Certified bond orders and charges of 4-pyrone in the Pariser–Parr–Pople model

The molecule is C₅H₄O₂, with the SMILES O=C1C=COC=C1. Its seven heavy atoms, numbered in that order, have one π orbital each, and the seven bonds are 1–2–…–7 and 2–7. The Hamiltonian is H = −t Σ hᵢⱼ + Σ εᵢnᵢ + U Σ nᵢ↑nᵢ↓ + Σ Vᵢⱼ(nᵢ − zᵢ)(nⱼ − zⱼ), where hᵢⱼ = Σσ (c†ᵢσ cⱼσ + h.c.) hops along a bond. Here t = 2.4 eV and U = 8 eV. The site energy εᵢ is −4 eV on oxygen 1, −10 eV on oxygen 5, and 0 elsewhere. The core charge zᵢ is 2 on atom 5, and 1 elsewhere. The geometry is idealized as flat, with bonds of 1.4 Å, regular rings and radial bonds from the rings. The last sum has each pair of atoms once. At r Å apart, Vᵢⱼ is the screened form U/(2√(1 + 0.6117r²)) rounded to 0.01 eV, which at the shortest distances gives 2.70 eV at 1.40 Å, 1.87 eV at 2.42 Å and 1.66 eV at 2.80 Å.

Consider the lowest state of this finite lattice model with eight π electrons and total spin S = Sᶻ = 0, or the equal mixture if there are several. We bound its expectation values of 11 local operators X, such as h₃₄, n₅, n₂↑n₂↓ and S₃·S₄. A bond's order is ⟨hᵢⱼ⟩/2.

Bounds are rounded outwards (lower ones down, upper ones up, after a tiny safety margin that can shift even round values). Ratios and percentages come from the printed numbers.

The Hückel levels are −11.095, −5.696, −2.811, −2.400, 1.072, 2.400 and 4.530 eV, so eight free electrons close a shell below a gap of 3.472 eV. Atom by atom, the frontier orbitals are (0, 0, 0.50, 0.50, 0, −0.50, −0.50) at −2.400 eV and (0.26, −0.54, −0.01, 0.54, −0.24, 0.54, −0.01) at 1.072 eV. A Lanczos vector of spin 0 over 1225 determinants shows that the lowest singlet has ⟨H⟩ ≤ −28.7023 eV, against −27.5401 eV for the best determinant found, a correlation energy of 1.1622 eV. So that singlet's ⟨X⟩ lies between the least and greatest values over all moments that obey its ceiling on ⟨H⟩, make ⟨A†B⟩ a positive semidefinite matrix, and have ⟨A†Z⟩ = 0 for Z = Σnᵢ − 8 and the total Sᶻ and S⁺. They are also invariant under spin rotations and the symmetry (3↔7, 4↔6). A and B run over 1, cᵢσ, nᵢ, nᵢ↑nᵢ↓, cᵢ↑cᵢ↓ and the spins Sᵢ and the families below, together with adjoints, spin-rotated images and i ↔ j.

level | added | moments | ⟨H⟩ ≥ | room under the ceiling | room/correlation energy | seconds for all X
1 | nᵢ↓cᵢ↑ on the 7 atoms | 136 | −29.8373 | 1.1350 | 98% | 1.3
2 | c†c and cc on all 21 pairs (the D, Q and G conditions); Sᶻᵢcⱼ↑ + S⁻ᵢcⱼ↓ on the 7 bonds | 548 | −28.8092 | 0.1069 | 9.2% | 12
3 | nᵢcⱼ↑ on the 7 bonds; c†ⱼ↓cᵢ↑cᵢ↓ on the 7 bonds; Sᶻᵢcₖ↑ + S⁻ᵢcₖ↓ on the 8 pairs i, k two bonds apart | 1130 | −28.7470 | 0.0447 | 3.8% | 40
4 | stationarity conditions, ⟨[H, A†B]⟩ = 0, true of any eigenstate, for A and B of the form cᵢ↑ or nᵢ↓cᵢ↑ | 1161 | −28.7469 | 0.0446 | 3.8% | 43

Each end of each interval on ⟨X⟩ has its own verified certificate.

X | free electrons | level 1 | level 2 | level 3 | level 4 | symmetry-averaged trial state
h₁₂ | 0.935 | [0.43, 1.82] | [1.13, 1.54] | [1.221, 1.482] | [1.302, 1.406] | 1.368
h₂₃ | 1.081 | [0.38, 1.31] | [0.71, 1.02] | [0.766, 0.966] | [0.820, 0.911] | 0.862
h₃₄ | 1.581 | [0.83, 1.83] | [1.37, 1.65] | [1.437, 1.614] | [1.461, 1.588] | 1.543
h₄₅ | 0.630 | [0.25, 1.23] | [0.56, 0.90] | [0.620, 0.831] | [0.679, 0.772] | 0.719
h₃₄ − h₄₅ | 0.951 | [−0.24, 1.43] | [0.52, 1.04] | [0.639, 0.962] | [0.723, 0.877] | 0.824
n₂ | 0.736 | [0.42, 1.33] | [0.69, 0.97] | [0.734, 0.913] | [0.795, 0.853] | 0.817
n₅ | 1.870 | [1.33, 1.98] | [1.65, 1.86] | [1.700, 1.833] | [1.740, 1.797] | 1.776
n₂↑n₂↓ | 0.135 | [−0.01, 0.43] | [0.064, 0.188] | [0.083, 0.166] | [0.098, 0.147] | 0.121
n₅↑n₅↓ | 0.874 | [0.36, 0.98] | [0.664, 0.863] | [0.710, 0.837] | [0.744, 0.806] | 0.783
S₃·S₄ | −0.234 | [−0.66, 0.66] | [−0.446, −0.314] | [−0.427, −0.341] | [−0.420, −0.350] | −0.387
S₄·S₅ | −0.037 | [−0.50, 0.50] | [−0.109, −0.023] | [−0.086, −0.034] | [−0.080, −0.039] | −0.055

Level 2 proves that bond 3–4 has a higher order than 4–5, that the interaction lowers ⟨S₃·S₄⟩ and that atom 2 has a positive π charge. No level proves that the interaction lowers ⟨n₂↑n₂↓⟩, as in the trial state. Subtracting level 4's intervals of h₃₄ and h₄₅ would give [0.689, 0.909], 1.43 times as wide as bounding the difference itself. Stationarity narrows the intervals by 19% for S₃·S₄ up to 68% for n₂.

A worse trial state raises the ceiling. At level 3 the interval for h₄₅ then grows like this:

ceiling raised by | room | interval | width/√room
0 | 0.0447 | [0.620, 0.831] | 1.0
0.04 | 0.0847 | [0.579, 0.869] | 1.0
0.1 | 0.1447 | [0.532, 0.911] | 1.0
0.7 | 0.7447 | [0.273, 1.117] | 0.98

From the first row to the third, the width goes as the room to the power 0.50, near the ½ expected if the least energy at fixed ⟨X⟩ is quadratic in ⟨X⟩.